20 quantum particles joined as a dodecahedron: bounds from springs

20 distinguishable particles of mass 1, except that number 20 has mass 2, move in the three-dimensional continuum at zero total momentum. They are bonded along 1–2, 1–11, 1–20, 2–3, 2–9, 3–4, 3–7, 4–5, 4–20, 5–6, 5–18, 6–7, 6–16, 7–8, 8–9, 8–15, 9–10, 10–11, 10–14, 11–12, 12–13, 12–19, 13–14, 13–17, 14–15, 15–16, 16–17, 17–18, 18–19, 19–20, and H = Σpᵢ²/2mᵢ + Σ_bonds v(r), with ħ = 1. Bound the ground-state energy E for v = √r and v = r⁶.

Bounds are rounded outwards (lower ones down, upper ones up), and the constants in their formulas in the safe direction. Percentages come from the printed numbers.

If the kinetic energy is at least Σap², with each p conjugate to its bond, then E is at least the sum of the lowest levels e(a) of ap² + v. The naive split divides each particle's 1/2m equally among its bonds. Any springs kr²/2 on the bonds give a split that wastes nothing: if their ground state has ⟨r²⟩ = (3/2)D on a bond, then a = kD²/2 and p = Σₗ⟨rₗ·r⟩pₗ/⟨r²⟩ (optimized Hall–Post). In the tables D, a and e are rounded down in turn, and sums count each bond of a row. For k = 1 the normal modes' z = ω² solve (z − 2)⁴(z − 3)³(z − 5)³(z² − 6z + 4)²(z² − 6z + 7)(2z³ − 17z² + 38z − 18) = 0, and are 0.646, 0.764, 0.764, 1.59, 2, 2, 2, 2, 2.70, 3, 3, 3, 4.41, 5, 5, 5, 5.15, 5.24, 5.24, so Σω = ΣD ≈ 31.96.
bonds | naive a | D | a
1–2, 1–11, 3–4, 4–5, 12–19, 18–19 | 1/6 + 1/6 = 1/3 | 1.07819 | 0.58124
1–20, 4–20, 19–20 | 1/6 + 1/12 = 1/4 | 0.93193 | 0.43424
2–3, 5–18, 11–12 | 1/6 + 1/6 = 1/3 | 1.08101 | 0.58429
2–9, 3–7, 5–6, 10–11, 12–13, 17–18 | 1/6 + 1/6 = 1/3 | 1.08062 | 0.58386
6–7, 9–10, 13–17 | 1/6 + 1/6 = 1/3 | 1.08101 | 0.58429
6–16, 7–8, 8–9, 10–14, 13–14, 16–17 | 1/6 + 1/6 = 1/3 | 1.08097 | 0.58424
8–15, 14–15, 15–16 | 1/6 + 1/6 = 1/3 | 1.08100 | 0.58428

For v = √r, scaling gives e(a) ≥ 1.83339 a^(1/5). The best springs obey k ∝ 1/D^(3/4), solved by iteration (0.4 s) and rounded.
bond | naive e | e at k = 1 | tuned k | D | a | e
1–2 (×6) | 1.471 | 1.64484 | 0.87 | 1.14906 | 0.57434 | 1.64092
1–20 (×3) | 1.389 | 1.55167 | 1 | 0.95065 | 0.45186 | 1.56406
2–3 (×3) | 1.471 | 1.64657 | 0.86 | 1.16188 | 0.58048 | 1.64441
2–9 (×6) | 1.471 | 1.64632 | 0.86 | 1.16409 | 0.58269 | 1.64566
6–7 (×3) | 1.471 | 1.64657 | 0.86 | 1.16535 | 0.58395 | 1.64637
6–16 (×6) | 1.471 | 1.64654 | 0.86 | 1.16539 | 0.58399 | 1.64640
8–15 (×3) | 1.471 | 1.64656 | 0.86 | 1.16556 | 0.58416 | 1.64649
Summing over bonds gives E ≥ 43.884 (naive), 49.10031 (k = 1) and 49.10187 (tuned k). Parabolas α + 0.215 kr²/2 that touch v lie above it, so envelope theory gives Σα + (3/2)Σω ≤ 31.170 + 44.823 × √0.215, and E ≤ 51.954. A Gaussian with variances sD has ⟨H⟩ ≤ 11.206/s + 38.219 s^(1/4), so E ≤ 49.322 at s = 1.14. Write it as exp(−ρ²/4s). Any function of this hyperradius ρ sees at most −0.78639∇² + 13.956 √ρ in 57 dimensions, the operator that reproduces those terms, so E ≤ 49.309.
Thus 49.10187 ≤ E ≤ 49.309. Relative to the best upper bound, the three splits fall short by 11%, 0.42% and 0.42%, and the envelope misses by 5.4%. Tuning the springs closes under 1% of the gap left at k = 1.

For v = r⁶, scaling gives e(a) ≥ 4.33859 a^(3/4). The best springs obey k ∝ D², solved by iteration (0.4 s) and rounded.
bond | naive e | e at k = 1 | tuned k | D | a | e
1–2 (×6) | 1.903 | 2.8881 | 1 | 1.08853 | 0.59244 | 2.9297
1–20 (×3) | 1.533 | 2.3208 | 0.83 | 0.99534 | 0.41114 | 2.2276
2–3 (×3) | 1.903 | 2.8994 | 1 | 1.08503 | 0.58864 | 2.9156
2–9 (×6) | 1.903 | 2.8978 | 0.99 | 1.08563 | 0.58340 | 2.8961
6–7 (×3) | 1.903 | 2.8994 | 0.99 | 1.08634 | 0.58416 | 2.8989
6–16 (×6) | 1.903 | 2.8992 | 0.99 | 1.08652 | 0.58436 | 2.8997
8–15 (×3) | 1.903 | 2.8994 | 0.99 | 1.08649 | 0.58432 | 2.8995
Summing over bonds gives E ≥ 55.980 (naive), 85.1676 (k = 1) and 85.1778 (tuned k). Parabolas α + 4.01 kr²/2 that touch v lie below it, so envelope theory gives Σα + (3/2)Σω ≥ −31.689 + 47.431 × √4.01, and E ≥ 63.291. A Gaussian with variances sD has ⟨H⟩ ≤ 11.858/s + 3947.7 s³, so E ≤ 88.883 at s = 0.178. Functions of its hyperradius see at most −0.83215∇² + 0.019244 ρ⁶ in 57 dimensions, so E ≤ 88.504.
Thus 85.1778 ≤ E ≤ 88.504. Relative to the best upper bound, the three splits fall short by 37%, 3.8% and 3.8%, and the envelope misses by 28%. Tuning the springs closes under 1% of the gap left at k = 1.